Ising model on the simple cubic lattice, with J₁, J₂, J₃, J₅ and J₇

The infinite simple cubic lattice consists of the integer points (x, y, z), with metric R² = x² + y² + z². Each site has a spin σ = ±1, and H = Σ J σᵢσⱼ, counting each pair once, with couplings labelled by symmetry class.

class | R² | example | pairs per site
1 | 1 | (0,0,0) to (1,0,0) | 3
2 | 2 | (0,0,0) to (1,1,0) | 6
3 | 3 | (0,0,0) to (1,1,1) | 4
5 | 5 | (0,0,0) to (2,1,0) | 12
7 | 8 | (0,0,0) to (2,2,0) | 6

Bound the ground-state energy per site, E₀, for (J₁, J₂, J₃, J₅, J₇) = (5, −3, 3, −1, 2), (3, 1, 1, −1, −1), (10, 11, 2, 4, 7) and (4, −1, −3, −3, 4).

With spatial averages C = ⟨σᵢσⱼ⟩, the energy per site is E = 3J₁C₁ + 6J₂C₂ + 4J₃C₃ + 12J₅C₅ + 6J₇C₇. An inequality that holds in every state of a small cluster can be averaged over all the cluster's symmetry images. That makes it a linear constraint on these moments in any configuration, periodic or not. Below, a, b, c, … are the values on a cluster's sites, in order, and brackets give the classes of their pairs. Each step adds a constraint that the last optimum violates, and minimizes E again. The steps were picked from a wider search, with the final certificate known.

For (5, −3, 3, −1, 2), E = 15C₁ − 18C₂ + 12C₃ − 12C₅ + 12C₇. Term by term, E ≥ −69 at the moments (C₁, C₂, C₃, C₅, C₇) = (−1, 1, −1, 1, −1).
On the triangle a (0,0,0), b (1,0,0), c (2,1,0) [ab in class 1; bc in 2; ac in 5], ⟨(a+b−c)²⟩ = 3 + 2C₁ − 2C₂ − 2C₅ ≥ 1, as the sum is odd, so L₁ = 1 + C₁ − C₂ − C₅ ≥ 0. It was −2 at the last optimum; now linear programming gives E ≥ −45 at (−1, 1, −1, −1, −1).
On the triangle a (0,0,0), b (2,2,0), c (1,1,1) [ac, bc in 3; ab in 7], (a+b+c)² ≥ 1 gives L₂ = 1 + 2C₃ + C₇ ≥ 0. It was −2; now E ≥ −33 at (−1, 1, 0, −1, −1).
On (0,0,0), (1,1,0), (2,2,0) [ab, bc in 2; ac in 7], (a−b+c)² ≥ 1 gives L₃ = 1 − 2C₂ + C₇ ≥ 0. It was −2; now E ≥ −27 at (−1, 0, 0, 0, −1).
On (2,0,0), (0,2,0), (0,0,2) [all pairs in class 7], (a+b+c)² ≥ 1 gives L₄ = 1 + 3C₇ ≥ 0. It was −2; now E ≥ −25 at (−1, 1/3, −1/3, −1/3, −1/3).
On (0,0,0), (1,0,0), (0,1,0) [ab, ac in 1; bc in 2], (a+b+c)² ≥ 1 gives L₅ = 1 + 2C₁ + C₂ ≥ 0. It was −2/3; now E ≥ −24 at (−2/3, 1/3, −1/3, 0, −1/3).
On the centred tetrahedron a (0,0,0), b (2,2,0), c (1,1,1), d (2,0,2), e (0,2,2) [ac, bc, cd, ce in 3; ab, ad, ae, bd, be, de in 7], ⟨(a+b+c+d+e)²⟩ = 5 + 8C₃ + 12C₇ ≥ 1, so L₆ = 1 + 2C₃ + 3C₇ ≥ 0. It was −2/3; now E ≥ −93/4 at (−3/4, 1/2, −1/2, −1/4, 0).
On a (0,0,0), b (1,0,0), c (0,1,0), d (1,1,0), e (0,0,1) [ab, ac, ae, bd, cd in 1; ad, bc, be, ce in 2; de in 3], ⟨(a+b+c+d+e)²⟩ = 5 + 10C₁ + 8C₂ + 2C₃ ≥ 1, so L₇ = 2 + 5C₁ + 4C₂ + C₃ ≥ 0. It was −1/4; now E ≥ −231/10 at (−7/10, 1/2, −1/2, −1/5, 0).
On a (0,0,0), b (1,0,0), c (0,1,0), d (1,1,0), e (0,0,1), f (1,0,1), g (0,1,1) [ab, ac, ae, bd, bf, cd, cg, ef, eg in 1; ad, af, ag, bc, be, ce, df, dg, fg in 2; bg, cf, de in 3], ⟨(a+b+c+d+e+f+g)²⟩ = 7 + 18C₁ + 18C₂ + 6C₃ ≥ 1, so L₈ = 1 + 3C₁ + 3C₂ + C₃ ≥ 0. It was −1/10; now E ≥ −23 at (−2/3, 1/2, −1/2, −1/6, 0).
The certificate is E + 23 = 12L₁ + (9/2)L₂ + (9/2)L₃ + L₆ + L₈, in which no term is negative. From above, a search of periodic cells suggests σ = −1 only where x + 4y − z ≡ 0, 1, 3, 6 mod 8 (8-site cell). Per cell 20 of 24, 12 of 48, 24 of 32, 56 of 96 and 24 of 48 pairs are antiparallel, which matches the optimum, so E₀ = −23.
Relative to the ordering energy (a uniformly random configuration’s energy minus this one’s), 23, the gap went 200%, 96%, 43%, 17%, 8.7%, 4.3%, 1.1%, 0.43%, 0, and dropping one constraint reopens it to 96% (L₁), 13% (L₂), 17% (L₃), 2.9% (L₆) or 0.43% (L₈). For general couplings the multipliers are −12J₅ on L₁, (6J₃ + 6J₅ − 3J₂ − 6J₇)/2 on L₂, (3J₁ − 6J₂ + 24J₅)/2 on L₃, (3J₂ + 6J₇ − J₁ − 2J₃ − 10J₅)/2 on L₆ and J₁ + 4J₅ on L₈. Varying J₅ alone, the proof holds for −5/4 ≤ J₅ ≤ −4/5. Above −4/5 the structure is beaten by σ = −1 only where x + y + z ≡ 0 mod 2 (2-site cell, rock-salt order), with moments (−1, 1, −1, −1, 1).

For (3, 1, 1, −1, −1), E = 9C₁ + 6C₂ + 4C₃ − 12C₅ − 6C₇. With L₁ to L₈, E ≥ −22 at (0, 0, −1, 1, 1).
On (0,0,0), (2,1,0), (1,2,0) [bc in 2; ab, ac in 5], (b+c−a)² ≥ 1 gives L₉ = 1 + C₂ − 2C₅ ≥ 0. It was −1; now E ≥ −89/5 at (−1/5, 1/5, −1, 3/5, 1).
On (0,0,0), (1,0,0), (2,2,0) [ab in 1; bc in 5; ac in 7], (a+b−c)² ≥ 1 gives L₁₀ = 1 + C₁ − C₅ − C₇ ≥ 0. It was −4/5; now E ≥ −13 at (1/3, −1/3, −1, 1/3, 1).
The certificate is E + 13 = L₈ + 3L₉ + 6L₁₀ + 3(1 + C₃). Take σ = −1 only where z ≡ 0 mod 2 (2-site cell). Per cell 2 of 6, 8 of 12, 8 of 8, 8 of 24 and 0 of 12 pairs are antiparallel, which matches the optimum, so E₀ = −13.
Relative to the ordering energy, 13, the gap went 69%, 37%, 0, and dropping one constraint reopens it to 7.1% (L₈), 46% (L₉) or 37% (L₁₀). The simpler choice of σ = +1 everywhere has moments (1, 1, 1, 1, 1), so the certificate's nonzero terms are L₈ = 8 and 1 + C₃ = 2, and it lies 8 + 3·2 = 14 above the lower bound.

For (10, 11, 2, 4, 7), E = 30C₁ + 66C₂ + 8C₃ + 48C₅ + 42C₇. With L₁ to L₁₀, E ≥ −110 at (1/3, −1, 1, −1, −1/3).
On (1,0,0), (0,1,0), (0,0,1) [all pairs in class 2], (a+b+c)² ≥ 1 gives L₁₁ = 1 + 3C₂ ≥ 0. It was −2; now E ≥ −86 at (−1/3, −1/3, 1, −1, −1/3).
On a (0,0,−1), b (0,−1,0), c (−1,0,0), d (0,0,0), e (1,1,0), f (1,0,1), g (0,1,1) [ad, bd, cd in 1; ab, ac, bc, de, df, dg, ef, eg, fg in 2; ae, bf, cg in 3; af, ag, be, bg, ce, cf in 5], ⟨(a+b+c+d+e+f+g)²⟩ = 7 + 6C₁ + 18C₂ + 6C₃ + 12C₅ ≥ 1, so L₁₂ = 1 + C₁ + 3C₂ + C₃ + 2C₅ ≥ 0. It was −4/3; now E ≥ −294/5 at (−3/5, 1/5, 1, −1, −1/3).
On the sites of L₆, ⟨(a+b−c+d+e)²⟩ = 5 − 8C₃ + 12C₇ ≥ 1, so L₁₃ = 1 − 2C₃ + 3C₇ ≥ 0. It was −2; now E ≥ −44 at (−2/3, 1/3, 0, −2/3, −1/3).
On a (1,0,0), b (2,0,0), c (0,1,0), d (0,2,0), e (0,0,1), f (1,1,1), g (0,0,2), add these lines, whose means follow the arrows:
  ab + cd + eg → 3C₁
  ac + ae + af + ce + cf + ef → 6C₂
  bf + df + fg → 3C₃
  ad + ag + bc + be + cg + de → 6C₅
  bd + bg + dg → 3C₇
Over 2⁷ states the least sum is −3, so L₁₄ = 1 + C₁ + 2C₂ + C₃ + 2C₅ + C₇ ≥ 0. It was −2/3; now E ≥ −36 at (0, −1/3, 0, 0, −1/3).
The certificate is E + 36 = (1/2)L₆ + 2L₈ + 12L₁₂ + (19/2)L₁₃ + 12L₁₄. Take σ = −1 only where 2y + z ≡ 0, 1 mod 4 (4-site cell). Per cell 6 of 12, 16 of 24, 8 of 16, 24 of 48 and 16 of 24 pairs are antiparallel, which matches the optimum, so E₀ = −36.
Relative to the ordering energy, 36, the gap went 206%, 139%, 63%, 22%, 0, and dropping one constraint reopens it to 2.2% (L₈), 17% (L₁₂), 50% (L₁₃) or 22% (L₁₄). Dropping just L₆ costs nothing. As C₁ = −(1/4)L₆ + (1/3)L₈ − L₁₂ − (1/12)L₁₃ + L₁₄, any configuration within ε of E₀ has −(1/2)ε ≤ C₁ ≤ (1/6)ε.

For (4, −1, −3, −3, 4), E = 12C₁ − 6C₂ − 12C₃ − 36C₅ + 24C₇. With L₁ to L₁₄, E ≥ −34 at (0, 1/3, 0, 2/3, −1/3).
On a (0,0,−2), b (0,0,−1), c (0,−2,0), d (0,−1,0), e (−2,0,0), f (−1,0,0), g (0,0,0), k (1,0,0), l (2,0,0), m (0,1,0), o (0,2,0), p (0,0,1), r (0,0,2), add:
  8(ab + cd + ef + kl + mo + pr) + 4(bg + dg + fg + gk + gm + gp) → 72C₁
  −4(bd + bf + bk + bm + df + dk + dp + fm + fp + km + kp + mp) → −48C₂
  −6(ad + af + ak + am + bc + be + bl + bo + cf + ck + cp + de + dl + dr + em + ep + fo + fr + ko + kr + lm + lp + mr + op) → −144C₅
  3(ac + ae + al + ao + ce + cl + cr + eo + er + lo + lr + or) → 36C₇
  8(bp + dm + fk) − 4(ag + cg + eg + gl + go + gr) → 0, in a further class 4, with R² = 4
Over 2¹³ states the least sum is −84, so L₁₅ = 7 + 6C₁ − 4C₂ − 12C₅ + 3C₇ ≥ 0. It was −10/3; now E ≥ −86/3 at (7/9, 2/3, 1, 5/6, 1/3).
On the sites of L₁₂, ⟨(a+b+c+d−e−f−g)²⟩ = 7 + 6C₁ + 6C₂ − 6C₃ − 12C₅ ≥ 1, so L₁₆ = 1 + C₁ + C₂ − C₃ − 2C₅ ≥ 0. It was −2/9; now E ≥ −198/7 at (5/7, 4/7, 5/7, 11/14, 1/7).
On a (1,1,−1), b (0,0,0), c (1,0,0), d (2,0,0), e (0,1,0), f (2,1,0), g (0,2,0), k (1,2,0), l (2,2,0), m (0,0,1), o (1,0,1), p (2,0,1), r (0,1,1), s (2,1,1), t (0,2,1), u (1,2,1), v (2,2,1), w (1,1,2), add:
  bc + be + cd + df + eg + fl + gk + kl + mo + mr + op + ps + rt + sv + tu + uv → 16C₁
  −(bo + br + cm + cp + do + ds + em + et + fp + fv + gr + gu + kt + kv + ls + lu) → −16C₂
  −2(ab + ad + ag + al + mw + pw + tw + vw) → −16C₃
  bf + bk + cg + cl + de + dk + el + fg + ms + mu + ot + ov + pr + pu + rv + st − 12(bp + bt + dm + dv + gm + gv + lp + lt) → −80C₅
  12(bl + dg + mv + pt) → 48C₇
  2(am + ap + at + av + bw + dw + gw + lw) − (bs + bu + ct + cv + dr + du + ep + ev + fm + ft + go + gs + km + kp + lo + lr) → 0, in a further class 6, with R² = 6
Over 2¹⁸ states the least sum is −48, so L₁₇ = 3 + C₁ − C₂ − C₃ − 5C₅ + 3C₇ ≥ 0. It was −15/14; now E ≥ −24 at (−1/3, 0, 0, 1/3, −1/3).
The certificate is E + 24 = 3L₁₃ + L₁₅ + 2L₁₆ + 4L₁₇. Take σ = −1 only where x + 2y − z ≡ 0, 1 mod 4 (4-site cell). Per cell 8 of 12, 12 of 24, 8 of 16, 16 of 48 and 16 of 24 pairs are antiparallel, which matches the optimum, so E₀ = −24.
Relative to the ordering energy, 24, the gap went 42%, 19%, 18%, 0, and dropping one constraint reopens it to 14% (L₁₃), 4.5% (L₁₅), 9.2% (L₁₆) or 18% (L₁₇). The simpler choice of σ = +1 everywhere has moments (1, 1, 1, 1, 1), so the certificate's nonzero term is L₁₃ = 2, and it lies 3·2 = 6 above the lower bound.

The searches whose results were kept took 3 s.